Building the Kantorovich potential of four electrons on 8 sites of a triangular lattice

A finite lattice model has four electrons, at most one per site. Along two unit vectors at 60°, the sites are A (1,0), B (2,0), C (3,0), D (0,1), E (1,1), F (2,1), G (1,2), H (2,2):

   A B C
  D E F
     G H

The softened Coulomb pair energy 120/√(r² + 2) is rounded to w = 69, 54, 49, 40 at squared distances r² = 1, 3, 4, 7. The mean occupations are ρ = A 0.4, B 0.2, C 0.2, D 0.8, E 0.4, F 0.6, G 0.6, H 0.8. A plan is a mixture of configurations (lists of occupied sites) with these means, and V is the least mean repulsion of any plan. No quantum state with these occupations has less.

The pair energies are
   B  C  D  E  F  G  H
A 69 49 69 69 54 49 40
B    69 54 69 69 54 49
C       40 54 69 49 54
D          69 49 54 40
E             69 69 54
F                69 69
G                   69

Given any potential u on the sites, call a configuration's repulsion minus its sum of u its net energy. If c is the lowest of the 70 net energies, averaging gives V ≥ c + Σ u_i ρ_i. Start from the Hartree potential Σ_{j≠i} w_ij ρ_j, rounded: u = A 200, B 225, C 201, D 168, E 233, F 213, G 208, H 173. The lowest are ACEG, BCEG, with c = 339 − 200 − 201 − 233 − 208 = −503, so V ≥ −503 + 783.8 = 280.8.

If every lowest configuration has at most k electrons in a set S, but ρ(S) > k, raising u on S by δ gains δ(ρ(S) − k), until a fuller configuration ties. Each step scans many sets for an S with a large gain. It lists the configurations that are lowest, then one that ties with them soonest and its present net energy.
1. S = DFH has ρ = 2.2 but gets none from ACEG, BCEG. ACEH has 1 there, at 320 − 200 − 201 − 233 − 173 = −487, so δ = 16. Now u = (200, 225, 201, 184, 233, 229, 208, 189), c = −503, V ≥ 316.
2. S = DEFGH has ρ = 3.2 but gets 2 from ACEG, ACEH, BCEG. BDFG has 3 there, at 349 − 225 − 184 − 229 − 208 = −497, so δ = 6. Now u = (200, 225, 201, 190, 239, 235, 214, 195), c = −515, V ≥ 323.2.
3. S = ADGH has ρ = 2.6 but gets at most 2 from ACEG, ACEH, BCEG, BDFG, BDFH, BEFH, CDEF. ABGH has 3 there, at 330 − 200 − 225 − 214 − 195 = −504, so δ = 11. Now u = (211, 225, 201, 201, 239, 235, 225, 206), c = −537, V ≥ 329.8.
4. S = ACDFGH has ρ = 3.4 but gets 3 from ABGH, ACEG, ACEH, BDFG, BDFH, BDGH. ACFG has 4 there, at 339 − 211 − 201 − 235 − 225 = −533, so δ = 4. Now u = (215, 225, 205, 205, 239, 239, 229, 210), c = −549, V ≥ 331.4.
5. S = DEFGH has ρ = 3.2 but gets at most 3 from ABGH, ACEG, ACEH, ACFG, ACGH, BDFG, BDFH, BDGH. DEFH has 4 there, at 350 − 205 − 239 − 239 − 210 = −543, so δ = 6. Now u = (215, 225, 205, 211, 245, 245, 235, 216), c = −567, V ≥ 332.6.
6. S = ADEG has ρ = 2.2 but gets at most 2 from BDFG, BDFH, BDGH, DEFH. ADFG has 3 there, at 344 − 215 − 211 − 245 − 235 = −562, so δ = 5. Now u = (220, 225, 205, 216, 250, 245, 240, 216), c = −577, V ≥ 333.6.
7. S = ACH has ρ = 1.4 but gets at most 1 from ADFG, BDFG, BDGH, DEFH. ACEG has 2 there, at 339 − 220 − 205 − 250 − 240 = −576, so δ = 1. Now u = (221, 225, 206, 216, 250, 245, 240, 217), c = −578, V ≥ 334.
8. S = CFGH has ρ = 2.2 but gets 2 from ACEG, ADFG, ADFH, AEFH, AEGH, BDGH, CDEH, DEFH. CDFG has 3 there, at 330 − 206 − 216 − 245 − 240 = −577, so δ = 1. Now u = (221, 225, 207, 216, 250, 246, 241, 218), c = −580, V ≥ 334.2.

The lowest configurations can now be mixed into ρ, and such a plan attains the bound:
probability | configuration | repulsion | sum of u
0.2 | ADFH | 69 + 54 + 40 + 49 + 40 + 69 = 321 | 901
0.2 | AEGH | 69 + 49 + 40 + 69 + 54 + 69 = 350 | 930
0.2 | BDGH | 54 + 54 + 49 + 54 + 40 + 69 = 320 | 900
0.2 | CDFG | 40 + 69 + 49 + 49 + 54 + 69 = 330 | 910
0.2 | DEFH | 69 + 49 + 40 + 69 + 54 + 69 = 350 | 930
Hence V = 0.2·321 + 0.2·350 + 0.2·320 + 0.2·330 + 0.2·350 = 334.2, which is 57.52 below the mean field, Σ_{i<j} w_ij ρ_i ρ_j = 391.72. Relative to that 57.52, the gap was 93% initially, 19% after step 2, 4.9% after step 4, 1.0% after step 6 and 0.35% after step 7.

An error in the potential leaves the bound valid, at this price:
change | a lowest configuration | change in c | change in Σ u_i ρ_i | loss
u_D + 5 | ADFG | −5 | 4 | 1
u_D − 5 | ACEG | 0 | −4 | 4
u_F + 5 | ADFG | −5 | 3 | 2
u_F − 5 | ACEG | 0 | −3 | 3
u_A + 5 | ACEG | −5 | 2 | 3
u_A − 5 | BDGH | 0 | −2 | 2
u_B + 5 | BDGH | −5 | 1 | 4
u_B − 5 | ACEG | 0 | −1 | 1